Weighted clusters for a compass–Heisenberg-type model on the rhombus-decorated diamond lattice, J = 0.1

Spins 1/2 with Pauli matrices σ = (X, Y, Z) sit on the infinite diamond lattice with every bond replaced by two paths of two bonds. Its 3D cell has ten sites (A1, A2, B1 to B8), and B8(0,0,−1) is B8 shifted by (0,0,−1) cells. Each cell's 16 bonds are equivalent, with K = 1: x-bonds A1–B2, A1–B5, A1–B7, A1–B8(0,0,−1), A2–B1(−1,0,0), A2–B3, A2–B4, A2–B6; y-bonds A1–B1, A1–B3, A1–B4(0,0,−1), A1–B6(0,1,0), A2–B2(−1,0,0), A2–B5(0,−1,0), A2–B7, A2–B8.
H = Σ K σᵞᵢσᵞⱼ + J Σ σᵢ·σⱼ counts each bond once, with J = 0.1. Here γ is the bond's own axis. Bound the ground-state energy per site, e.

Bounds are rounded outwards (lower ones down, upper ones up). Gaps and percentages come from the printed numbers.

Let k be the mean of ⟨σᵞσᵞ⟩ over the bonds and c that of ⟨σ·σ⟩ over the bonds. Then e = 1.6 k + 0.16 c. A symmetry that permutes the bonds' axes permutes X, Y and Z with them, by a rotation that includes time reversal if the permutation is odd. One bond is diagonal in Bell states, with levels −1.3, −0.9, 1.1, 1.1. Term by term, e ≥ −(8/5) × 1.3 = −2.0800.

Any state bounds e from above. These repeat a unit along the given cell vectors, perhaps with commuting or disjoint gates on top, so that interval arithmetic can evaluate them on the infinite lattice.
optimized unit | repeated by | e ≤
ten unentangled spins | (1,0,0) (0,1,0) (0,0,1) | −0.96 + 10⁻⁶
ten spins with 16 commuting gates exp(−iθSᶻSᶻ), one a bond, in local axes | (1,0,0) (0,1,0) (0,0,1) | −1.0653
one 10-site cluster | (1,0,0) (0,1,0) (0,0,1) | −1.0558
one 10-site cluster joined by two 4-site gates | (1,0,0) (0,1,0) (0,0,1) | −1.0731

For Anderson's cluster bound, spread one cell's total couplings, 16 for k and 1.6 for c, over the matching terms in a cluster, to make an operator W. Averaged over its symmetry copies, ⟨W⟩ = 10e in the ground state, so e ≥ λ/10 for its lowest eigenvalue λ. The weights can be tuned, and other terms added with weights that cancel over equivalent places, since neither changes that average. These are six of 40 clusters tried with tuned weights, each the best trade-off of bound and simplicity in its size range, except IV, picked as a weaker contrast:
I, a square with one of its twelve neighbours: A1, B3, A2, B7, B1(−1,0,0)
II, A1 with five of its eight neighbours and one further site: A1, B1, B2, B3, B4(0,0,−1), B6(0,1,0), A2(1,0,0)
III, a square with four of its twelve neighbours: A1, B3, A2, B7, B4(0,0,−1), B6(0,1,0), B5, B8(0,0,−1)
IV, A1 with its eight neighbours: A1, B1, B2, B3, B5, B7, B4(0,0,−1), B6(0,1,0), B8(0,0,−1)
V, A1 with seven of its eight neighbours and three further sites: A1, B1, B3, B4(0,0,−1), B6(0,1,0), B5, B7, B8(0,0,−1), A2, A2(0,1,0), A2(0,0,−1)
VI, A1 with its eight neighbours and four further sites: A1, B1, B2, B3, B5, B7, B4(0,0,−1), B6(0,1,0), B8(0,0,−1), A2, A2(1,0,0), A2(0,1,0), A2(0,0,−1)

The table has certified lower bounds on e, with the number of free weights in brackets. The gap is from a row's best bound to the best trial state's energy, relative to that energy's magnitude, 1.0731.
cluster | sites | bonds | equal weights | tuned weights | added pair terms | added four-site terms | gap | seconds
I | 5 | 5 | −1.3482 | −1.2741 (8) | −1.2662 (19) | −1.2646 (32) | 18% | 0.1
II | 7 | 7 | −1.4274 | −1.2137 (8) | −1.1880 (22) | −1.1686 (53) | 8.9% | 0.4
III | 8 | 8 | −1.2297 | −1.1767 (4) | −1.1524 (16) | −1.1475 (143) | 6.9% | 2
IV | 9 | 8 | −1.2597 | none free | none free | none free | 17% | 0.2
V | 11 | 13 | −1.2282 | −1.1295 (8) | −1.1256 (35) | not run | 4.9% | 4
VI | 13 | 16 | −1.2006 | −1.1125 (2) | −1.1123 (4) | not run | 3.7% | 7
On VI, tuned weights close 69% of the gap from −1.2006 and added pair terms 0.16%. The 8 sites of III beat the 9 of IV by 0.1122.

Number the sites of VI from 1 to 13. Each row's terms share its weight evenly.
for | terms | equal weight | mean in a ground state of that W | tuned weight
k | 1–2, 1–3, 1–4, 1–5, 1–6, 1–7, 1–8, 1–9 | 8 | −0.533 | 10.5
k | 2–11, 3–11, 4–10, 5–12, 6–10, 7–13, 8–12, 9–13 | 8 | −0.673 | 5.5
c | 1–2, 1–3, 1–4, 1–5, 1–6, 1–7, 1–8, 1–9 | 0.8 | −1.084 | 2
c | 2–11, 3–11, 4–10, 5–12, 6–10, 7–13, 8–12, 9–13 | 0.8 | −1.861 | −0.4
Equal weights let k be −0.673 on 2–11 but −0.533 on the equivalent 1–2. Tuning gives these two terms the weights 0.69 and 1.3, and both means become −0.580 in a mixture of the tuned W's lowest states. With these rounded weights, interval Cholesky factorization proves W ≥ −11.1248, so e ≥ −1.1125.

The best lower bound is the table's entry for VI with added pair terms, whose certificate isn't printed. So −1.1123 ≤ e ≤ −1.0731, which is 0.1131 to 0.1523 below the unentangled state's −0.96. Diagonalizing 10 sites with periods (1,0,0) (0,1,0) (0,0,1) gives an uncertified −1.1053.
uncertified mean | optimum of cluster VI | best trial state | difference × coefficient in e
k | −0.5800 | −0.5565 | 0.0376
c | −1.1516 | −1.1427 | 0.0014
The last column adds up to 0.0390, which differs from cluster VI's gap of 0.0392 owing to rounding.

Retuning cluster V, without added terms, at other values of J gives these bounds, beside its uncertified means:
J | e ≥ | k | c
−0.5 | −1.0286 | −0.50 | 0.29
−0.3 | −0.9751 | −0.57 | 0.14
−0.1 | −0.9419 | −0.59 | 0.04
0.3 | −1.5239 | −0.58 | −1.26
0.5 | −1.9283 | −0.57 | −1.27
0.9 | −2.7442 | −0.56 | −1.28
Used as a trial state at another J, the original ground state has energy e + (1.6 c)(J − 0.1), which can't be below that row's bound. Since e ≤ −1.0731, J = 0.9 gives c ≥ (−2.7442 + 1.0731)/1.28 ≥ −1.306 and J = −0.1 gives c ≤ (−0.9419 + 1.0731)/(−0.32) ≤ −0.410.